Sum-rule bounds on the Van Vleck susceptibility of HCCLi

HCCLi is linear, in the order H–C–C′–Li along z. It has C–H = 1.08 Å, C–C′ = 1.23 Å and C′–Li = 1.88 Å. Ĥ is the Coulomb Hamiltonian of 8 electrons (8 more are frozen) in 8 orbitals: 5σ² 6σ² 1π⁴ of Hartree–Fock (RHF) in aug-cc-pVDZ, and the 4 virtual combinations spanning their coupled response to a magnetic field along x. Its rounded integrals define a finite-basis problem, not the continuum one. Energies are in Eh, with totals counted from E(RHF) = −83.708 Eh. The Fock levels are 5σ −0.659 (57% on C), 6σ −0.426 (75% on C′), 1π −0.323 (52% on C), v₁ 0.288 (53% on C′), v₂ 0.652, v₃ 0.753 and v₄ 0.798. Percentages are uncertified weights of orbitals on atoms and, below, of vectors in excitations i → a of the RHF determinant (only the largest are listed).

ψ is the lowest of 480 ¹A₁ states (in C₂v). An excited state n, at ω above it, has strength s = |⟨n|L_x|ψ⟩|², with the electrons' angular momentum taken about the centre of nuclear charge. Bound ξ_xx = ½Σs/ω in atomic units, from the sums m_k = Σsωᵏ, which are expectation values in ψ, and a sharp floor under ω. Bounds are rounded outwards. Widths are taken from the printed bounds; other table entries, intermediate steps and diagnostics use unrounded values.

L_x takes ψ into 444 excited ¹B₂ states, as 30% 5σ → v₄, 27% 5σ → v₁ and 20% 6σ → v₁. The lowest (90% 6σ → v₁) has ω ≥ Δ = 0.384. Both ψ and Δ come from an untimed diagonalization, and are then verified. The sums are m₀ = 9.74642, m₁ = 7.72544, m₂ = 7.03623 and m₃ = 7.03481. Putting every ω at Δ gives Unsöld's ξ_xx ≤ ½m₀/Δ = 4.8732/0.384 ≈ 12.7. The mean is a₁ = m₁/m₀ = 0.79264, so by convexity ξ_xx ≥ 4.8732/0.79264 ≈ 6.14. With the variance b₁² = m₂/m₀ − a₁² ≈ 0.09365, the worst case is a 2×2 matrix with elements a₁, b₁ and a* that has one level at Δ. That needs a* = 0.384 + 0.09365/(0.79264 − 0.384) ≈ 0.6132, so ξ_xx ≤ 4.8732/(0.79264 − 0.09365/0.6132) ≈ 7.62. From m₃ the true element is a₂ ≈ 0.8043, and 4.8732/(0.79264 − 0.09365/0.8043) ≈ 7.20 is a lower bound again. In general the sums through m_2k fix k Lanczos steps, and ξ_xx = ½m₀/(a₁ − b₁²/(a₂ − b₂²/…)). As the derivatives of 1/ω alternate in sign, this is too low when cut off after a_k (Gauss), and too high when closed by the a* that puts a pole at Δ (Radau):
k | a_k | b_k | a* | ξ_xx ≥ | ≤ | width/middle
1 | 0.7926 | 0.3060 | 0.6132 | 6.14 | 7.62 | 22%
2 | 0.8043 | 0.2842 | 0.8065 | 7.20 | 7.39 | 2.6%
3 | 1.192 | 0.6430 | 1.457 | 7.322 | 7.365 | 0.59%
4 | 1.882 | 0.6764 | 1.459 | 7.3523 | 7.3603 | 0.11%
5 | 2.062 | 0.7744 | 1.380 | 7.3575 | 7.3593 | 0.024%

The 5 steps take 0.4 ms. At k = 2, Gauss puts the rounded strengths 4.966 at 0.492 and 4.780 at 1.105, and Radau 2.715 at 0.384, 4.511 at 0.800 and 2.521 at 1.219. The uncertified spectrum's main lines are 2.40 at 0.385 (90% 6σ → v₁), 1.16 at 0.586 (71% 5σ → v₁) and 2.75 at 1.147 (85% 5σ → v₄). Radau's pole at Δ gives 48% of its bound, and the real level 42% of ξ_xx. The upper side has 16% of the unrounded slack.

For comparison, coupled Hartree–Fock with all electrons and all of aug-cc-pVDZ gives ξ_xx = 10.0 (uncertified).

Changing C–C′ from 1.23 Å, with new orbitals:
C–C′ | Δ | m₀ | a₁ | b₁ | ξ_xx at k = 1 | at k = 5
1.10 Å | 0.426 | 9.107 | 0.8025 | 0.272 | [5.67, 6.67] | [6.49672, 6.49770]
1.40 Å | 0.335 | 10.31 | 0.7627 | 0.340 | [6.75, 9.02] | [8.5911, 8.5948]

So ξ_xx rises at each step from 1.10 Å to 1.40 Å.